Completing the square for a rounded linear potential in two dimensions

(a) A particle in two dimensions has H = −∇² + V with V = (1/4)√(1 + r²) − 4/√(1 + r²) (ħ²/2m = 1). E₀ is its lowest energy with angular momentum ℓ = 3. Bound E₀ from below by factorizing H, and from above by a trial state.
(b) As in (a), with V = (1/4)√(1 + r²) − 6/√(1 + r²).
(c) As in (a), with V = (1/4)√(1 + r²) − 10/√(1 + r²).

Bounds are rounded outwards (lower ones down, upper ones up). Gaps, and the percentages by which bounds miss, come from the rounded numbers as printed.

(a) Writing ψ = r³e^(3iθ)f(r) makes f a radial function in 8 dimensions, with ∇²f = f″ + 7f′/r and weight r⁷. Put y = 1/√(1 + r²) ∈ (0, 1], so that y′ = −ry³, r² = 1/y² − 1 and V = 1/(4y) − 4y.

For real W(r), integrating ‖f′ + Wf‖² by parts gives H = A†A + U, with A = d/dr + W and U = V + div W − W², where div W = W′ + 7W/r. As A†A ≥ 0, E₀ ≥ inf U, and a number lies under U if the difference can be written with no negative term.

With W = ary, U = 1/(4y) − a² + (7a − 4)y + a²y² + ay³, and inf U is largest near a = 0.992. For W = ry,
  div W = 7y + y³ and W² = 1 − y²
  U = 1/(4y) − 1 + 3y + y² + y³
  y(U − 33/40) = 1/4 − 73y/40 + 3y² + y³ + y⁴ = (y − 1/4)²(151/80 + 3y/2 + y²) + (9/5)(y − 13/48)² ≥ 0
so E₀ ≥ 33/40 > 0.82.

With W = r(ay + by²), U = 1/(4y) − a² + (−2ab + 7a − 4)y + (a² − b² + 6b)y² + (2ab + a)y³ + (b² + 2b)y⁴, and inf U is largest near a = 1.13 and b = −0.558. For W = r(9y/8 − y²/2),
  div W = 63y/8 − 3y² + 9y³/8 − y⁴ and W² = 81/64 − 9y/8 − 65y²/64 + 9y³/8 − y⁴/4
  U = 1/(4y) − 81/64 + 5y − 127y²/64 − 3y⁴/4
  y(U − 17/20) = 1/4 − 677y/320 + 5y² − 127y³/64 − 3y⁵/4 = (y − 1/4)²[(1 − y)(13/4 + 9y/8 + 3y²/4) + 91/128] + (5/2048 − 3y/1280) ≥ 0
so E₀ ≥ 17/20 = 0.85.

Upper bound. The mean energy of any trial state is at least E₀. Take f = φ = y⁵, so that f′/φ = −5ry². Averaging over the normalized φ², ⟨yⁿ⁺²⟩/⟨yⁿ⟩ = (n + 2)/(n + 10) and ⟨y⟩ = 128/315 (a ratio of beta functions), so ⟨1/y⟩ = 128/35, ⟨y⟩ = 128/315, ⟨y²⟩ = 1/5 and ⟨y⁴⟩ = 1/15. Then
  kinetic = ⟨25y² − 25y⁴⟩ = 5 − 5/3 = 10/3
  potential = ⟨1/(4y) − 4y⟩ = 32/35 − 512/315 = −32/45
and E₀ ≤ 10/3 − 32/45 = 118/45 < 2.63.

So 0.85 ≤ E₀ ≤ 2.63, a gap of 38% of the height above the bottom of the well (4.68). Numerically (uncertified) E₀ ≈ 0.928. On the same scale the lower bounds 0.82 and 0.85 miss it by 2.3% and 1.7%, and the upper by 36%. In the numerical state, and for the last W, ⟨A†A⟩ makes up 8% of E₀ − 17/20 and ⟨U − 17/20⟩ the other 92%.

(b) Put y = 1/√(1 + r²) ∈ (0, 1], so that y′ = −ry³, r² = 1/y² − 1 and V = 1/(4y) − 6y.

With W = ary, U = 1/(4y) − a² + (7a − 6)y + a²y² + ay³, and inf U is largest near a = 1.13. For W = 6ry/5,
  div W = 42y/5 + 6y³/5 and W² = 36/25 − 36y²/25
  U = 1/(4y) − 36/25 + 12y/5 + 36y²/25 + 6y³/5
  y(U − 13/50) = 1/4 − 17y/10 + 12y²/5 + 36y³/25 + 6y⁴/5 = (6/5)(y² + 3y/5 − 1/4)² + (321/125)(y − 335/1284)² + 1/5136 ≥ 0
so E₀ ≥ 13/50 = 0.26.

Upper bound. Take f = φ = y⁵, so that f′/φ = −5ry². Averaging over the normalized φ², ⟨yⁿ⁺²⟩/⟨yⁿ⟩ = (n + 2)/(n + 10) and ⟨y⟩ = 128/315 (a ratio of beta functions), so ⟨1/y⟩ = 128/35, ⟨y⟩ = 128/315, ⟨y²⟩ = 1/5 and ⟨y⁴⟩ = 1/15. Then
  kinetic = ⟨25y² − 25y⁴⟩ = 5 − 5/3 = 10/3
  potential = ⟨1/(4y) − 6y⟩ = 32/35 − 256/105 = −32/21
and E₀ ≤ 10/3 − 32/21 = 38/21 < 1.81.

So 0.26 ≤ E₀ ≤ 1.81, a gap of 25% of the height above the bottom of the well (6.12). Numerically (uncertified) E₀ ≈ 0.371. On the same scale the lower bound misses it by 1.8%, and the upper by 24%. In the numerical state, ⟨A†A⟩ makes up 11% of E₀ − 13/50 and ⟨U − 13/50⟩ the other 89%.

(c) Put y = 1/√(1 + r²) ∈ (0, 1], so that y′ = −ry³, r² = 1/y² − 1 and V = 1/(4y) − 10y.

With W = ary, U = 1/(4y) − a² + (7a − 10)y + a²y² + ay³, and inf U is largest near a = 1.43. For W = 3ry/2,
  div W = 21y/2 + 3y³/2 and W² = 9/4 − 9y²/4
  U = 1/(4y) − 9/4 + y/2 + 9y²/4 + 3y³/2
  y(U + 31/30) = 1/4 − 73y/60 + y²/2 + 9y³/4 + 3y⁴/2 = (y − 1/3)²(43/30 + 13y/4 + 3y²/2) + (16/15)(y − 7/24)² ≥ 0
so E₀ ≥ −31/30 > −1.04.

With W = r(ay + by²), U = 1/(4y) − a² + (−2ab + 7a − 10)y + (a² − b² + 6b)y² + (2ab + a)y³ + (b² + 2b)y⁴, and inf U is largest near a = 1.60 and b = −0.501. For W = r(8y/5 − y²/2),
  div W = 56y/5 − 3y² + 8y³/5 − y⁴ and W² = 64/25 − 8y/5 − 231y²/100 + 8y³/5 − y⁴/4
  U = 1/(4y) − 64/25 + 14y/5 − 69y²/100 − 3y⁴/4
  y(U + 29/30) = 1/4 − 239y/150 + 14y²/5 − 69y³/100 − 3y⁵/4 = (y − 1/3)²[(1 − y)(219/100 + 5y/4 + 3y²/4) + 41/1100] + (4/2475)(y − 5/4)² ≥ 0
so E₀ ≥ −29/30 > −0.97.

Upper bound. Take f = φ = y⁵, so that f′/φ = −5ry². Averaging over the normalized φ², ⟨yⁿ⁺²⟩/⟨yⁿ⟩ = (n + 2)/(n + 10) and ⟨y⟩ = 128/315 (a ratio of beta functions), so ⟨1/y⟩ = 128/35, ⟨y⟩ = 128/315, ⟨y²⟩ = 1/5 and ⟨y⁴⟩ = 1/15. Then
  kinetic = ⟨25y² − 25y⁴⟩ = 5 − 5/3 = 10/3
  potential = ⟨1/(4y) − 10y⟩ = 32/35 − 256/63 = −992/315
and E₀ ≤ 10/3 − 992/315 = 58/315 < 0.19.

So −0.97 ≤ E₀ ≤ 0.19, a gap of 13% of the height above the bottom of the well (8.83). Numerically (uncertified) E₀ ≈ −0.917. On the same scale the lower bounds −1.04 and −0.97 miss it by 1.4% and 0.60%, and the upper by 13%. In the numerical state, and for the last W, ⟨A†A⟩ makes up 4% of E₀ + 29/30 and ⟨U + 29/30⟩ the other 96%.